Three-index conditions on a few orbitals: triplet SiCS, (10e, 9o)

The model geometry, chosen for the triplet, is linear, with these bond lengths in Å: Si–C 1.75; C–S 1.57. H is the Coulomb Hamiltonian of 10 electrons in the 9 natural orbitals of a ³A₂ CASSCF/cc-pVDZ solution, with 13 inner orbitals (9 a₁, 2 b₁, 2 b₂) kept full. This finite model is defined by its integrals in double precision, and its lower bounds say nothing about the continuum.

Orbitals (C2v labels; main atomic weights):
1 (a₁): σ on Si; Si 3s 73%, Si 3p 24%
2 (a₁): σ(C–S); S 3p 54%, C 2p 29%
3 (b₁), 4 (b₂): π(C–S); S 3p 58%, C 2p 37%
5 (b₁), 6 (b₂): mixed π; Si 3p 51%, S 3p 28%
7 (b₁), 8 (b₂): π*(Si–C, C–S); Si 3p 43%, C 2p 42%
9 (a₁): σ*(C–S); S 3p 41%, C 2p 23%, C 2s 20%

The determinant Φ with occupations |222211000⟩ and unpaired spins up lies at −724.2376 hartree. E is H's lowest triplet eigenvalue, in millihartree (mEh) from there, and −E will be called the correlation energy. On which orbitals must T1 and T2′ be imposed to mend the DQG lower bound?

Energy bounds are rounded outwards (lower ones down, upper ones up). The gaps and percentages that follow come from the printed numbers.

⟨H⟩ is linear in the one- and two-electron density matrices (the moments), so its minimum under conditions that every state obeys is a lower bound, here certified in interval arithmetic. The minimizing moments are called the optimum. With annihilators a, occupations n = a†a and their total N, ⟨B†B⟩ ≥ 0 for any linear combination B of monomials aa (D), a†a† (Q) or a†a (G). For aaa (T1) or a†aa (T2), the three-electron terms cancel in ⟨B†B + BB†⟩ ≥ 0. T2′ is ⟨B†B + CC†⟩ ≥ 0, where C is of type a†aa and B adds single annihilators to it. With S_z = S = 1, the sum rules are ⟨X(N↑ − 6)⟩ = ⟨X(N↓ − 4)⟩ = ⟨XS₊⟩ = 0 for X = 1 or a†a.

Full CI (1,902 ³A₂ functions) gives a state Ψ with the leading weights |222211000⟩ 0.902, |222200110⟩ 0.014, |221111110⟩ 0.0063, |221122000⟩ 0.0058, |211211101⟩ 0.0050, |212111011⟩ 0.0050 and occupations 1.979, 1.973, 1.946, 1.946, 1.002, 1.002, 0.063, 0.063, 0.027. Ψ proves E ≤ −97.478 and is numerically exact, so a lower bound's gap to that is its own slack. DQG gives E ≥ −110.72 in 1.0 s, a gap of 13.242 mEh, or 14% of the correlation energy.

Restricted to k orbitals, T1 and T2′ are matrices with one row for each operator, or C(2k,3) + 2k C(2k,2) + 2k rows. The DQG optimum, with (uncertified) occupations 1.962, 1.968, 1.930, 1.930, 1.007, 1.007, 0.082, 0.082, 0.033, violates them by over 10⁻⁵ on 7 of the 36 pairs, 39 of the 84 triples and 100 of the 126 quadruples of orbitals. An eigenvalue is the least value of a condition's mean square over B with coefficients of norm 1. Each line below adds the conditions on one of the most violated sets to DQG, or on all sets of a size at once, as separate matrices.
orbitals | rows | lowest eigenvalue | E ≥ | DQG gap closed
{1,7} | 32 | −0.0025 | −110.71 | 0.1%
{1,8} | 32 | −0.0025 | −110.71 | 0.1%
{3,5,7} | 116 | −0.0040 | −110.64 | 0.6%
{4,6,8} | 116 | −0.0040 | −110.64 | 0.6%
{1,5,7} | 116 | −0.0039 | −110.67 | 0.4%
{1,3,5,7} | 288 | −0.0054 | −110.43 | 2.2%
{1,4,6,8} | 288 | −0.0054 | −110.43 | 2.2%
{1,5,7,9} | 288 | −0.0052 | −110.63 | 0.7%
{1,6,8,9} | 288 | −0.0052 | −110.63 | 0.7%
all pairs | 1152 | – | −110.70 | 0.2%

Now grow the best of those quadruples, 1 [σ on Si], 4 [π(C–S)], 6 [mixed π] and 8 [π*(Si–C, C–S)], by adding each time the orbital that exposes the lowest eigenvalue. The DQG optimum violates T1 on the set. Take B₁ = a₈↓a₄↓a₁↑ and B₂ = a₆↓a₄↓a₁↑ (braces are anticommutators).
rounded mean of | Ψ | DQG
{B₁†, B₁} = n₁↑n₄↓n₈↓ + (1−n₁↑)(1−n₄↓)(1−n₈↓) = 1 − n₁↑ − n₄↓ − n₈↓ + n₁↑n₄↓ + n₁↑n₈↓ + n₄↓n₈↓ | 0.0012 | 0.0043
{B₂†, B₂} = n₁↑n₄↓n₆↓ + (1−n₁↑)(1−n₄↓)(1−n₆↓) | 0.0005 | 0.0010
{B₁†, B₂} = [n₁↑n₄↓ − (1−n₁↑)(1−n₄↓)]a†₈↓a₆↓ = −(1 − n₁↑ − n₄↓)a†₈↓a₆↓ | 0.0004 | 0.0040
In the last column the cross term's size exceeds the Cauchy–Schwarz limit √(0.0043×0.0010) = 0.0021. For B = B₁ − B₂, ⟨B†B + BB†⟩ = 0.0043 + 0.0010 − 2×0.0040 = −0.0027, against 0.0009 in Ψ.
The DQG optimum violates T2′ on the set. For B = a†₁↑a₈↑a₁↓, {B†, B} = (1−n₁↑)n₁↓n₈↑ + n₁↑(1−n₁↓)(1−n₈↑) = n₁↑ − n₁↑n₁↓ − n₁↑n₈↑ + n₁↓n₈↑ has the rounded mean 0.000 in Ψ, but −0.002 in that optimum. With 288 rows on {1,4,6,8} (1.1 s), E ≥ −110.43: 2.2% of the DQG gap is closed.

Adding orbital 2, 3, 5, 7 or 9 would expose an eigenvalue of −0.0041, −0.0015, −0.0021, −0.0035 or −0.0047, so 9 [σ*(C–S)] is next. The previous optimum violates T1 on the enlarged set. Take B₁ = a₉↓a₆↓a₁↓ and B₂ = a₈↓a₆↓a₄↓.
rounded mean of | Ψ | optimum
{B₁†, B₁} = n₁↓n₆↓n₉↓ + (1−n₁↓)(1−n₆↓)(1−n₉↓) = 1 − n₁↓ − n₆↓ − n₉↓ + n₁↓n₆↓ + n₁↓n₉↓ + n₆↓n₉↓ | 0.0085 | 0.0010
{B₂†, B₂} = n₄↓n₆↓n₈↓ + (1−n₄↓)(1−n₆↓)(1−n₈↓) | 0.0011 | 0.0000
{B₁†, B₂} = [n₆↓ + (1−n₆↓)]a†₁↓a†₉↓a₈↓a₄↓ = a†₁↓a†₉↓a₈↓a₄↓ | 0.0001 | 0.0011
In the last column B₂ has a mean square of about zero, which by Cauchy–Schwarz leaves no room for such a cross term. For B = B₁ − B₂, ⟨B†B + BB†⟩ = 0.0010 + 0.0000 − 2×0.0011 = −0.0012, against 0.0094 in Ψ.
The previous optimum violates T2′ on the enlarged set. For B = a†₁↑a₉↓a₁↓, {B†, B} = (1−n₁↑)n₁↓n₉↓ + n₁↑(1−n₁↓)(1−n₉↓) = n₁↑ − n₁↑n₁↓ − n₁↑n₉↓ + n₁↓n₉↓ has the mean 0.0001 in Ψ, but −0.0008 in that optimum. With 580 rows on {1,4,6,8,9} (1.4 s), E ≥ −110.23: 3.7% of the DQG gap is closed.

Adding orbital 2, 3, 5 or 7 would expose an eigenvalue of −0.0078, −0.0015, −0.0020 or −0.0028, so 2 [σ(C–S)] is next. The previous optimum violates T1 on the enlarged set. For B = a₉↑a₄↓a₂↑, {B†, B} = n₂↑n₄↓n₉↑ + (1−n₂↑)(1−n₄↓)(1−n₉↑) = 1 − n₂↑ − n₄↓ − n₉↑ + n₂↑n₄↓ + n₂↑n₉↑ + n₄↓n₉↑ has the mean 0.001 in Ψ, but −0.003 in that optimum.
The previous optimum violates T2′ on the enlarged set. For B = a†₆↓a₉↑a₂↑, {B†, B} = n₂↑(1−n₆↓)n₉↑ + (1−n₂↑)n₆↓(1−n₉↑) = n₆↓ − n₂↑n₆↓ + n₂↑n₉↑ − n₆↓n₉↑ has the mean 0.001 in Ψ, but −0.002 in that optimum. With 1,024 rows on {1,2,4,6,8,9} (2.5 s), E ≥ −107.98: 21% of the DQG gap is closed.

Adding orbital 3, 5 or 7 would expose an eigenvalue of −0.0029, −0.0021 or −0.0041, so 7 [π*(Si–C, C–S)] is next. With 1,652 rows on {1,2,4,6,7,8,9} (3.4 s), E ≥ −107.29: 26% of the DQG gap is closed.

Adding orbital 3 or 5 would expose an eigenvalue of −0.0068 or −0.0070, so 5 [mixed π] is next. With 2,496 rows on {1,2,4,5,6,7,8,9} (6.7 s), E ≥ −105.11: 42% of the DQG gap is closed.

Orbital 3 [π(C–S)] comes last. With 3,588 rows on {1,2,3,4,5,6,7,8,9} (17 s), E ≥ −98.333: 94% of the DQG gap is closed, and 0.855 mEh (0.88% of the correlation energy) is left.